Squares of differential operators for a quartic dispersion

(a) On the line, with p = −i d/dx, let H = p⁴ + 2px²p + 3x⁴ − x². Enclose E₀, the infimum of ⟨H⟩.
(b) As in (a), with H = p⁴ + 2px²p + 3x⁴ − 4x².

Bounds are rounded outwards (lower ones down, upper ones up). Gaps and percentages come from the rounded numbers as printed.

(a) H is real, so take ψ real. Products are reduced by parts: ∫fψψ′ = −½∫f′ψ², ∫fψ′ψ″ = −½∫f′ψ′² and ∫fψψ″ = ∫(½f″ψ² − fψ′²).

The squares
  ‖ψ″ − x²ψ + ψ‖² = ⟨p⁴ + 2px²p − 2p² + x⁴ − 2x² − 1⟩
  2‖x²ψ − (1/2)ψ‖² = ⟨2x⁴ − 2x² + 1/2⟩
  2‖ψ′ + (6/5)xψ‖² = ⟨2p² + (72/25)x² − 12/5⟩
  (3/25)‖xψ‖² = ⟨(3/25)x²⟩
add up to ⟨H − 29/10⟩, so E₀ ≥ 29/10 = 2.9.

Mixing xψ′ into the squares does better:
  ‖ψ″ + (17/10)x²ψ + (23/10)xψ′ + (23/20)ψ‖² = ⟨p⁴ + (189/100)px²p − (23/5)p² + (289/100)x⁴ − (391/50)x² + 831/400⟩
  (11/100)‖x²ψ + (9/11)xψ′ − (1/2)ψ‖² = ⟨(81/1100)px²p + (11/100)x⁴ − (19/50)x² + 29/400⟩
  (2/55)‖xψ′‖² = ⟨(2/55)px²p⟩
  (23/5)‖ψ′ + (5/4)xψ‖² = ⟨(23/5)p² + (115/16)x² − 23/4⟩
  (1/80)‖xψ‖² = ⟨(1/80)x²⟩
These add up to ⟨H − 18/5⟩, so E₀ ≥ 18/5 = 3.6.

The state e^(−2x²/3) has ⟨p⁴⟩ = 4/3, ⟨px²p⟩ = 3/4, ⟨x⁴⟩ = 27/64 and ⟨x²⟩ = 3/8, so E₀ ≤ 4/3 + 3/2 + 81/64 − 3/8 = 715/192 < 3.724.

So 3.600 ≤ E₀ ≤ 3.724, a gap of 4.5% of the height above the least value of H's Weyl symbol (2.77). Numerically (uncertified) E₀ ≈ 3.6839. On the same scale the lower bounds 2.900 and 3.600 miss it by 28% and 3.0%, and the upper by 1.4%.

(b) The squares
  ‖ψ″ − x²ψ + (7/6)ψ‖² = ⟨p⁴ + 2px²p − (7/3)p² + x⁴ − (7/3)x² − 23/36⟩
  2‖x²ψ − (2/3)ψ‖² = ⟨2x⁴ − (8/3)x² + 8/9⟩
  (7/3)‖ψ′ + (9/14)xψ‖² = ⟨(7/3)p² + (27/28)x² − 3/2⟩
  (1/28)‖xψ‖² = ⟨(1/28)x²⟩
add up to ⟨H − 5/4⟩, so E₀ ≥ 5/4 = 1.25.

Mixing xψ′ into the squares does better:
  ‖ψ″ + (17/10)x²ψ + (23/10)xψ′ + (9/10)ψ‖² = ⟨p⁴ + (189/100)px²p − (41/10)p² + (289/100)x⁴ − (867/100)x² + 107/50⟩
  (11/100)‖x²ψ + (9/11)xψ′ − (3/11)ψ‖² = ⟨(81/1100)px²p + (11/100)x⁴ − (33/100)x² + 9/275⟩
  (2/55)‖xψ′ + (3/2)ψ‖² = ⟨(2/55)px²p + 3/110⟩
  (41/10)‖ψ′ + (45/41)xψ‖² = ⟨(41/10)p² + (405/82)x² − 9/2⟩
  (5/82)‖xψ‖² = ⟨(5/82)x²⟩
These add up to ⟨H − 23/10⟩, so E₀ ≥ 23/10 = 2.3.

The state e^(−3x²/5) has ⟨p⁴⟩ = 27/25, ⟨px²p⟩ = 3/4, ⟨x⁴⟩ = 25/48 and ⟨x²⟩ = 5/12, so E₀ ≤ 27/25 + 3/2 + 25/16 − 5/3 = 2971/1200 < 2.476.

The state (1 + x²/4)e^(−3x²/4) has ⟨p⁴⟩ = 273/304, ⟨px²p⟩ = 179/228, ⟨x⁴⟩ = 299/513 and ⟨x²⟩ = 77/171, so E₀ ≤ 273/304 + 179/114 + 299/171 − 308/171 = 2203/912 < 2.416.

So 2.300 ≤ E₀ ≤ 2.416, a gap of 4.2% of the height above the least value of H's Weyl symbol (2.74). Numerically (uncertified) E₀ ≈ 2.4108. On the same scale the lower bounds 1.250 and 2.300 miss it by 42% and 4.0%, and the upper bounds 2.476 and 2.416 by 2.4% and 0.19%.